Order of two Bloch levels at Γ in a simple cubic lattice with space group Pn3̄n

A particle in the infinite continuum has H = −∇² + V, with

V = −0.6 C₁ + 0.8 C₂ + 0.8 C₃
C₁ = cos 2x + cos 2y + cos 2z
C₂ = cos(2x + 2y) + cos(2x − 2y) + cyclic
C₃ = sin 4x sin 2y cos z − sin 4x cos y sin 2z + cyclic

Lengths are in units of a/2π and energies of (2πħ/a)²/2m, for a cube of side a. Reciprocal vectors G = (h, j, l) have integer entries, and |G|² = h² + j² + l².

At Bloch vector k = (0, 0, 0), sector A is odd under (x, y, z) → (−x, y + π, z + π), (−z, y + π, −x) and (x + π, z + π, y + π). Sector B is even under (x + π, y + π, −z), and odd under (−x, y + π, z + π) and (−y, −x, z + π). Bound their lowest levels, E_A and E_B, and Δ = E_B − E_A. “+ cyclic” adds the two images, under x → y → z → x, of all the terms before it in its sum.

Bounds are rounded outwards (lower ones down, upper ones up), and each term in a sum's upper bound is rounded up. Percentages, and bounds on Δ for this V, come from the printed numbers.

Term by term V ≥ −(0.6×3 + 0.8×6 + 0.8×6) = −11.4, and subdividing the cell proves V ≥ v = −3.34.

Sector A has symmetrized waves of kinetic energy 1, 3, 5, …, of which eight are needed.

function | kinetic energy t | mean square
f₁ = sin x + sin y + sin z | 1 | 3/2
f₂ = cos 2x sin y + cos 2x sin z + cyclic | 5 | 3/2
f₃ = sin 3x + sin 3y + sin 3z | 9 | 3/2
f₄ = cos 2x cos 2y sin z + cyclic | 9 | 3/8
f₅ = sin 3x cos 2y + sin 3x cos 2z + cyclic | 13 | 3/2
f₆ = cos 3x sin 2y cos z − cos 3x cos y sin 2z + cyclic | 14 | 3/4
f₇ = sin 4x cos 3y cos z − sin 4x cos y cos 3z + cyclic | 26 | 3/4
f₈ = cos 5x sin 2y cos z − cos 5x cos y sin 2z + cyclic | 30 | 3/4

C₁f₁ = −(1/2) f₁ + f₂ + (1/2) f₃
C₂f₁ = −f₂ + 2 f₄ + f₅
C₃f₁ = (1/2) f₆ − (1/2) f₇ − (1/2) f₈
Vf₁ = 0.3 f₁ − 1.4 f₂ − 0.3 f₃ + 1.6 f₄ + 0.8 f₅ + 0.4 f₆ − 0.4 f₇ − 0.4 f₈

So f₁ has energy θ = 1 + 0.3 = 1.3, and squared couplings (after normalization) w₂ = 1.4² = 1.96, w₃ = 0.3² = 0.09, w₄ = 1.6²/4 = 0.64, w₅ = 0.8² = 0.64, w₆ = 0.4²/2 = 0.08, w₇ = 0.4²/2 = 0.08 and w₈ = 0.4²/2 = 0.08. W = V − v is nonnegative with mean 3.64 in f₁, so Cauchy–Schwarz gives W ≥ |Wf₁⟩⟨Wf₁|/⟨f₁, Wf₁⟩ (Aronszajn). This rank-one term lifts the lowest level of −∇² + v from −2.34 to at least E, for any E between that and the next level, −0.34, at which Σ w/(t + v − E) ≤ 3.64²/(E + 2.34) − 3.64. At E = −0.35 the left side is 1.96/2.01 + 0.73/6.01 + 0.64/10.01 + 0.08/11.01 + 0.08/23.01 + 0.08/27.01 ≤ 0.976 + 0.122 + 0.064 + 0.008 + 0.004 + 0.003 = 1.177 and the right is at least 3.018, so E_A ≥ −0.35. V averages 1.1 in f₂, so f₁ + u f₂ has energy (1.3 − 2.8 u + 6.1 u²)/(1 + u²), and u = 0.27 gives E_A ≤ 0.93.

Sector B starts at t = 1, 3, 5, …, of which eleven are needed.

function | t | mean square
g₁ = cos z | 1 | 1/2
g₂ = cos 2x cos z + cos 2y cos z | 5 | 1/2
g₃ = cos 2x cos 2y cos z | 9 | 1/8
g₄ = cos 3z | 9 | 1/2
g₅ = cos 2x cos 3z + cos 2y cos 3z | 13 | 1/2
g₆ = sin 2x cos y sin 3z − cos x sin 2y sin 3z | 14 | 1/4
g₇ = sin 4x cos y sin z − cos x sin 4y sin z | 18 | 1/4
g₈ = sin 4x sin 2y − sin 2x sin 4y | 20 | 1/2
g₉ = sin 4x sin 2y cos 2z − sin 2x sin 4y cos 2z | 24 | 1/4
g₁₀ = sin 4x cos y sin 3z − cos x sin 4y sin 3z | 26 | 1/4
g₁₁ = sin 2x cos y sin 5z − cos x sin 2y sin 5z | 30 | 1/4

C₁g₁ = (1/2) g₁ + g₂ + (1/2) g₄
C₂g₁ = g₂ + 2 g₃ + g₅
C₃g₁ = (1/2) g₆ − (1/2) g₇ + (1/2) g₈ + (1/2) g₉ − (1/2) g₁₀ + (1/2) g₁₁
Vg₁ = −0.3 g₁ + 0.2 g₂ + 1.6 g₃ − 0.3 g₄ + 0.8 g₅ + 0.4 g₆ − 0.4 g₇ + 0.4 g₈ + 0.4 g₉ − 0.4 g₁₀ + 0.4 g₁₁

Here θ = 1 − 0.3 = 0.7, and w₂ = 0.2² = 0.04, w₃ = 1.6²/4 = 0.64, w₄ = 0.3² = 0.09, w₅ = 0.8² = 0.64, w₆ = 0.4²/2 = 0.08, w₇ = 0.4²/2 = 0.08, w₈ = 0.4² = 0.16, w₉ = 0.4²/2 = 0.08, w₁₀ = 0.4²/2 = 0.08 and w₁₁ = 0.4²/2 = 0.08. Now W has mean 3.04, and E = −0.35 lies between −2.34 and −0.34. The sum is 0.04/2.01 + 0.73/6.01 + 0.64/10.01 + 0.08/11.01 + 0.08/15.01 + 0.16/17.01 + 0.08/21.01 + 0.08/23.01 + 0.08/27.01 ≤ 0.020 + 0.122 + 0.064 + 0.008 + 0.006 + 0.010 + 0.004 + 0.004 + 0.003 = 0.241, against 3.04²/1.99 − 3.04 ≥ 1.604, so E_B ≥ −0.35. V averages −0.3 in g₃, so g₁ + u g₃ has energy (0.7 + 0.8 u + 2.175 u²)/(1 + 0.25 u²), and u = −0.2 gives E_B ≤ 0.63.

So far −1.28 ≤ Δ ≤ 0.98, which leaves the order open. Now let P project on a sector's n functions of least kinetic energy, listed above or not. Ritz's upper bound ignores the rest. Schur's lower bound keeps the couplings to them, but lowers V to −3.34 among them. Aronszajn's lowers W = V + 3.34 ≥ 0 to WP(PWP)⁻¹PW, and also bounds the second level, which Temple's inequality needs.

sector | n | Ritz (upper) | Schur | Aronszajn | Temple | (upper − best lower)/splitting | time
A | 1 | 1.30 | −0.35 | −0.35 | no bound | 535% | 5 ms
A | 3 | 0.93 | 0.79 | 0.80 | 0.57 | 42% | 5 ms
A | 7 | 0.867 | 0.832 | 0.834 | 0.729 | 11% | 5 ms
A | 17 | 0.8433 | 0.8387 | 0.8388 | 0.8123 | 1.5% | 7 ms
A | 38 | 0.839245 | 0.839225 | 0.839225 | 0.838935 | 0.0065% | 12 ms
A | 84 | 0.83922627 | 0.83922609 | 0.83922609 | 0.83922214 | 5.8×10⁻⁵% | 29 ms
B | 1 | 0.70 | −0.35 | −0.35 | no bound | 340% | 4 ms
B | 4 | 0.70 | 0.44 | 0.46 | −0.34 | 78% | 6 ms
B | 9 | 0.602 | 0.509 | 0.513 | 0.048 | 29% | 7 ms
B | 20 | 0.556 | 0.526 | 0.527 | 0.307 | 9.4% | 11 ms
B | 44 | 0.5337 | 0.5302 | 0.5303 | 0.4918 | 1.1% | 21 ms
B | 97 | 0.530687 | 0.530630 | 0.530631 | 0.529324 | 0.018% | 58 ms
B | 213 | 0.53063412 | 0.53063376 | 0.53063375 | 0.53061963 | 0.00012% | 0.2 s

Hence −0.30859251 ≤ Δ ≤ −0.30859197, and B is lower. Among all the levels at this k (uncertified), E_B is shared by bands 2 to 4.

First-order perturbation theory gives Δ = −0.6. Second order gives 1.3 − 1.96/4 − 0.73/8 − 0.64/12 − 0.08/13 − 0.08/25 − 0.08/29 ≈ 0.6533 for A, which is provably too low, by about 60% of |Δ|. For B it gives 0.7 − 0.04/4 − 0.73/8 − 0.64/12 − 0.08/13 − 0.08/17 − 0.16/19 − 0.08/23 − 0.08/25 − 0.08/29 ≈ 0.5167, which is provably too low, by about 4.5% of |Δ|.

With λV in place of V, the two unrounded second-order sums predict Δ ≈ −0.6 λ + 0.4634 λ².

λ | predicted | certified Δ
−1 | 1.06 | [1.26, 1.27]
0.25 | −0.121 | [−0.125, −0.124]
0.5 | −0.184 | [−0.209, −0.208]
1 | −0.137 | [−0.309, −0.308]
2 | 0.654 | [−0.396, −0.395]
4 | 5.01 | [−0.463, −0.461]